Hydrogen in a hard sphere with a square-planar field

In atomic units and without spin, H = ½p² − 1/r + 0.0004(x⁴ − 6x²y² + y⁴) in the continuum ball r < 6, with ψ = 0 at its wall. Enclose E, the lowest level with L_z ≡ 2 mod 4, even parity in y and even parity in z. Levels are counted within that sector.

Bounds are rounded outwards (lower ones and floors down, upper ones up). Gaps come from the printed numbers.

Split off U = 0.0004(x⁴ − 6x²y² + y⁴), which is at least −0.5184 in the ball. The rest separates, and local energies bound its first levels:
level | orbital (m) | at least | with U = −0.5184
1 | 3d (2) | 0.1803 | −0.3381
2 | 5g (2) | 0.6875 | 0.1691
3 | 4d (2) | 0.8020 | 0.2836
4 | 7i (2) | 1.3092 | 0.7908

Try f = r²(6 − r)Y(2, 2), where Y(ℓ, m) are normalized spherical harmonics with Condon–Shortley signs, taken real and going as cos mφ.
  (x⁴ − 6x²y² + y⁴)Y(2, 2) = r⁴[(8/21)Y(2, 2) − (16√3/231)Y(4, 2) + (4√10010/1001)Y(6, 6) + (0.017970)Y(6, 2)], and ⟨r⁴⟩ = 54432/143.
With ⟨½p²⟩ = 1/2 and ⟨1/r⟩ = 1/4, E ≤ 0.5 − 0.25 + 0.058003 ≤ 0.3081, and the variance is 0.1494. Temple's bound E ≥ ⟨H⟩ − variance/(ρ − ⟨H⟩) needs a floor ρ under level 2 but above ⟨H⟩, and 0.1691 is too low.

To raise it, replace U by sU − 0.5184(1 − s), so that every level rises with s. A floor ρ for one level then stays valid at larger s. There, each negative root of (H − ρ)v = μ(H − ρ)²v in a basis gives a floor ρ + 1/μ for one of the levels below (Lehmann). With 100 polynomials, and each s chosen beforehand from their Ritz values:
s | floor used | new floors, from level 1 | seconds, given the matrices
0.9 | 0.7908 for level 4 | 0.1593, 0.6612, 0.7821 | 0.004
1 | 0.7821 for level 3 | 0.2143, 0.7156 | 0.004
With ρ = 0.7156 as the floor for level 2, the single function f gives E ≥ 0.30800 − 0.1494/0.4076 ≥ −0.06. Three orthogonal functions, each normalized, do better:
function | row of H | row of H² | coefficient
r²(6 − r)Y(2, 2) | 0.3080, 0.2772, 0.0728 | 0.24421, 0.69983, 0.17556 | 50
r²(6 − r)(r − 21/5)Y(2, 2) | 0.2772, 1.0895, 0.0703 | 0.69983, 2.68295, 0.30377 | −12
r⁶(6 − r)Y(6, 6) | 0.0728, 0.0703, 1.6865 | 0.17556, 0.30377, 5.27955 | −1
That mixture has ⟨H⟩ ≈ 590.3417/2645 ≈ 0.2232, ⟨H²⟩ ≈ 152.08783/2645 ≈ 0.05750 and variance 0.00768, so 0.207 ≤ E ≤ 0.224.

Lehmann's lower bound is Temple's for the best mixture. Here it and Ritz's upper bound use polynomials in r, x, y and z that vanish at the wall, and Δ ≈ 0.501 is the distance to level 2.
degree | functions | Lehmann from 0.7156 | Ritz | gap/Δ | seconds, given the matrices
3 | 1 | −0.06 | 0.31 | 0.74 | 0.003
4 | 2 | 0.206 | 0.220 | 0.028 | 0.002
5 | 4 | 0.2116 | 0.2166 | 0.010 | 0.003
6 | 6 | 0.2120 | 0.2164 | 0.0088 | 0.003
7 | 10 | 0.2129 | 0.2150 | 0.0042 | 0.006
9 | 20 | 0.214285 | 0.214322 | 7.4e-5 | 0.007
11 | 35 | 0.214305 | 0.214318 | 2.6e-5 | 0.009
13 | 56 | 0.214314952 | 0.214315026 | 1.5e-7 | 0.006
The first floor, 0.1691, is below E itself.

The best function has ⟨x⁴ − 6x²y² + y⁴⟩ ≈ 76.1 (f has 145), and its largest weights are 0.9974 on Y(2, 2), 0.0019 on Y(6, 6), 6.0e-4 on Y(4, 2), 2.3e-6 on Y(10, 10) and 1.0e-6 on Y(6, 2) (uncertified).

Scaling the applied field:
factor | steps in s | level 2's floor before | after | lower | upper
0.1 | 1 | 0.6356 | 0.6906 | 0.184077 | 0.184078
0.3 | 1 | 0.5319 | 0.6967 | 0.191311 | 0.191312
0.7 | 1 | 0.3246 | 0.7079 | 0.204877 | 0.204878
1 | 2 | 0.1691 | 0.7156 | 0.214314 | 0.214316
1.3 | 2 | 0.0135 | 0.7227 | 0.223163 | 0.223164